Casimir bounds for a Heisenberg magnet in a field on an infinite decorated chain of three sites per cell

Site i has spin sᵢ and spin vector Sᵢ (ħ = 1). H is the sum of h over all shifts of the site numbers by multiples of 3. Enclose the ground-state energy per cell, e₀, for
  h = 3S₁·S₂ + 2S₁·S₃ + 2S₁·S₄ + 2S₂·S₃ + 2S₃·S₅ + 3S₃·S₆ − 17(S₁ᶻ + S₂ᶻ + S₃ᶻ), with spin 1 on site 1; 2 on site 2; 3/2 on site 3

Bounds are rounded outwards (lower ones down, upper ones up). Percentages come from the rounded numbers as printed.

Giving each term its own lowest eigenvalue, e₀ ≥ −495/4. Larger blocks can do better, and the addition of angular momenta solves some of them. Translates of a term count as the same term.

If the spins of two groups of sites add up to p ≥ q, the scalar product of their spin vectors is at least −q(p + 1). Two groups of sites whose spins add up to p and q have, at total spin S, a scalar product of at least [S(S+1) − p(p+1) − q(q+1)]/2. When a block's field μ equals one of its allowed values of S, S(S+1)/2 − μS is least there. Allowing single bonds to take shares of the field, write h as the sum of the left sides in
  2[S₄·S₁ − 2(S₁ + S₄)ᶻ] ≥ 2[(6 − 2·2)/2 − 4] = −6
  2[S₁·S₂ − 2(S₁ + S₂)ᶻ] ≥ 2[(6 − 2 − 6)/2 − 4] = −10
  S₁·S₂ − 3(S₁ + S₂)ᶻ ≥ (12 − 2 − 6)/2 − 9 = −7
  (2/3)S₁·S₃ ≥ −(2/3)·1·(5/2) = −5/3
  (4/3)[S₁·S₃ − (3/2)(S₁ + S₃)ᶻ] ≥ (4/3)[(15/4 − 2 − 15/4)/2 − 9/4] = −13/3
  2[S₅·S₃ − (5/2)(S₃ + S₅)ᶻ] ≥ 2[(35/4 − 6 − 15/4)/2 − 25/4] = −27/2
  2[S₂·S₃ − (5/2)(S₂ + S₃)ᶻ] ≥ −27/2
  (1/2)S₆·S₃ ≥ −(1/2)·(3/2)·(5/2) = −15/8
  (5/2)[S₆·S₃ − (S₃ + S₆)ᶻ] ≥ (5/2)[(2 − 2·(15/4))/2 − 1] = −75/8
The shared terms add up: −2·4 − 2·2 − 1·3 − (4/3)·(3/2) = −17 for S₁ᶻ; 2 + 1 = 3 for S₁·S₂; −2·2 − 1·3 − 2·(5/2) − 2·(5/2) = −17 for S₂ᶻ; 2/3 + 4/3 = 2 for S₁·S₃; −(4/3)·(3/2) − 2·(5/2) − 2·(5/2) − (5/2)·2 = −17 for S₃ᶻ; 1/2 + 5/2 = 3 for S₃·S₆. So e₀ ≥ −269/4 = −67.25.

Allowing stars (a site with some of its neighbours), write h as the sum of the left sides in
  S₄·S₁ − 2(S₁ + S₄)ᶻ ≥ (6 − 2·2)/2 − 4 = −3
  2[S₁·S₂ − 2(S₁ + S₂)ᶻ] ≥ −10
  S₁·S₂ − 3(S₁ + S₂)ᶻ ≥ −7
  2[S₅·S₃ − (5/2)(S₃ + S₅)ᶻ] ≥ −27/2
  2[S₂·S₃ − (5/2)(S₂ + S₃)ᶻ] ≥ −27/2
  (1/2)[S₆·S₃ − (S₃ + S₆)ᶻ] ≥ (1/2)[(2 − 2·(15/4))/2 − 1] = −15/8
  (1/2)[S₄·(S₁ + S₇) − 2(S₁ + S₄ + S₇)ᶻ] ≥ (1/2)[(6 − 2 − 6)/2 − 4] = −5/2
  (3/2)[S₆·(S₃ + S₄) − 2(S₃ + S₄ + S₆)ᶻ] ≥ (3/2)[(6 − 15/4 − 35/4)/2 − 4] = −87/8
  (1/2)S₆·(S₃ + S₄ + S₉) ≥ −(1/2)·(3/2)·5 = −15/4
Here 1 + (1/2)·2 = 2 for S₁·S₄; −1·4 − 2·2 − 1·3 − (1/2)·6 − (3/2)·2 = −17 for S₁ᶻ; 2 + 1 = 3 for S₁·S₂; −2·2 − 1·3 − 2·(5/2) − 2·(5/2) = −17 for S₂ᶻ; −2·(5/2) − 2·(5/2) − (1/2)·2 − (3/2)·4 = −17 for S₃ᶻ; 1/2 + 3/2 + (1/2)·2 = 3 for S₃·S₆; 3/2 + 1/2 = 2 for S₁·S₃. So e₀ ≥ −66.

Over all pairs of a group with total spin S, Σ Sᵢ·Sⱼ = [S(S+1) − Σ sᵢ(sᵢ+1)]/2. Allowing fully connected groups, write h as the sum of the left sides in
  2(−S₂ᶻ) ≥ −4
  (17/13)[S₄·S₁ − (S₁ + S₄)ᶻ] ≥ (17/13)[(2 − 2·2)/2 − 1] = −34/13
  3[S₁·S₂ − 3(S₁ + S₂)ᶻ] ≥ 3[(12 − 2 − 6)/2 − 9] = −21
  (14/13)[S₁·S₃ − (3/2)(S₁ + S₃)ᶻ] ≥ (14/13)[(15/4 − 2 − 15/4)/2 − 9/4] = −7/2
  (9/26)[S₄·(S₁ + S₇) − 2(S₁ + S₄ + S₇)ᶻ] ≥ (9/26)[(6 − 2 − 6)/2 − 4] = −45/26
  (11/13)[S₆·(S₃ + S₄) − 2(S₃ + S₄ + S₆)ᶻ] ≥ (11/13)[(6 − 15/4 − 35/4)/2 − 4] = −319/52
  (1/13)S₆·(S₃ + S₄ + S₉) ≥ −(1/13)·(3/2)·5 = −15/26
  2[S₃·S₅ + S₃·S₆ + S₅·S₆ − 3(S₃ + S₅ + S₆)ᶻ] ≥ 2[(12 − 2·(15/4) − 6)/2 − 9] = −39/2
Here −2 − 3·3 − 2·3 = −17 for S₂ᶻ; 17/13 + (9/26)·2 = 2 for S₁·S₄; −(17/13)·2 − 3·3 − (14/13)·(3/2) − (9/26)·6 − (11/13)·2 = −17 for S₁ᶻ; 14/13 + 11/13 + 1/13 = 2 for S₁·S₃; −(14/13)·(3/2) − (11/13)·4 − 2·6 = −17 for S₃ᶻ; 11/13 + (1/13)·2 + 2 = 3 for S₃·S₆. So e₀ ≥ −3071/52 ≥ −59.0577.

Allowing bipartite blocks (two groups with every bond between them), write h as the sum of the left sides in
  2(−S₂ᶻ) ≥ −4
  3[S₁·S₂ − 3(S₁ + S₂)ᶻ] ≥ −21
  (1/2)[S₄·(S₁ + S₇) − 2(S₁ + S₄ + S₇)ᶻ] ≥ −5/2
  2[S₃·S₅ + S₃·S₆ + S₅·S₆ − 3(S₃ + S₅ + S₆)ᶻ] ≥ −39/2
  (1/2)[(S₁ + S₆)·(S₃ + S₄) − 2(S₁ + S₃ + S₄ + S₆)ᶻ] ≥ (1/2)[(6 − 2·(35/4))/2 − 4] = −39/8
  (1/2)[(S₁ + S₆)·(S₃ + S₄) − 3(S₁ + S₃ + S₄ + S₆)ᶻ] ≥ (1/2)[(12 − 2·(35/4))/2 − 9] = −47/8
Here −2 − 3·3 − 2·3 = −17 for S₂ᶻ; −3·3 − (1/2)·6 − (1/2)·4 − (1/2)·6 = −17 for S₁ᶻ; (1/2)·2 + 1/2 + 1/2 = 2 for S₁·S₄; 2 + 1/2 + 1/2 = 3 for S₃·S₆; −2·6 − (1/2)·4 − (1/2)·6 = −17 for S₃ᶻ; (1/2)·2 + (1/2)·2 = 2 for S₁·S₃. So e₀ ≥ −231/4 = −57.75.

For an upper bound, take the state, repeated every six sites, with
  S₆ and S₃ + S₅ + S₈ (spin 11/2) coupled to spin 4 up, with scalar product −39/4 and ⟨S₃ᶻ⟩ = 78/55, ⟨S₅ᶻ⟩ = ⟨S₈ᶻ⟩ = 104/55, ⟨S₆ᶻ⟩ = −6/5
  S₁ᶻ = S₄ᶻ = 1
In a group of sites at its largest spin p, Sᵢ acts as sᵢ/p times the group's spin, and an inner bond gives sᵢsⱼ. The moments follow from a rule: if spins p and q are coupled to total spin S with Sᶻ = S, the first has the mean z component [S(S+1) + p(p+1) − q(q+1)]/(2S + 2). A bond between separate factors of the state gives ⟨Sᵢᶻ⟩⟨Sⱼᶻ⟩. Two cells give e₀ ≤ [3·(104/55) + 2·(78/55) + 2 + 2·(104/55)·(78/55) + 2·3 + 3·(−117/44) + 3·(104/55) + 2·(−6/5) + 2 + 2·(−39/11) + 2·(−39/11) + 3·(−6/5)·(78/55) − 17·6]/2 ≤ −51.0597.

Hence −57.75 ≤ e₀ ≤ −51.0597, a gap of 13% of the trial energy's depth below the spectrum's mean (at 0).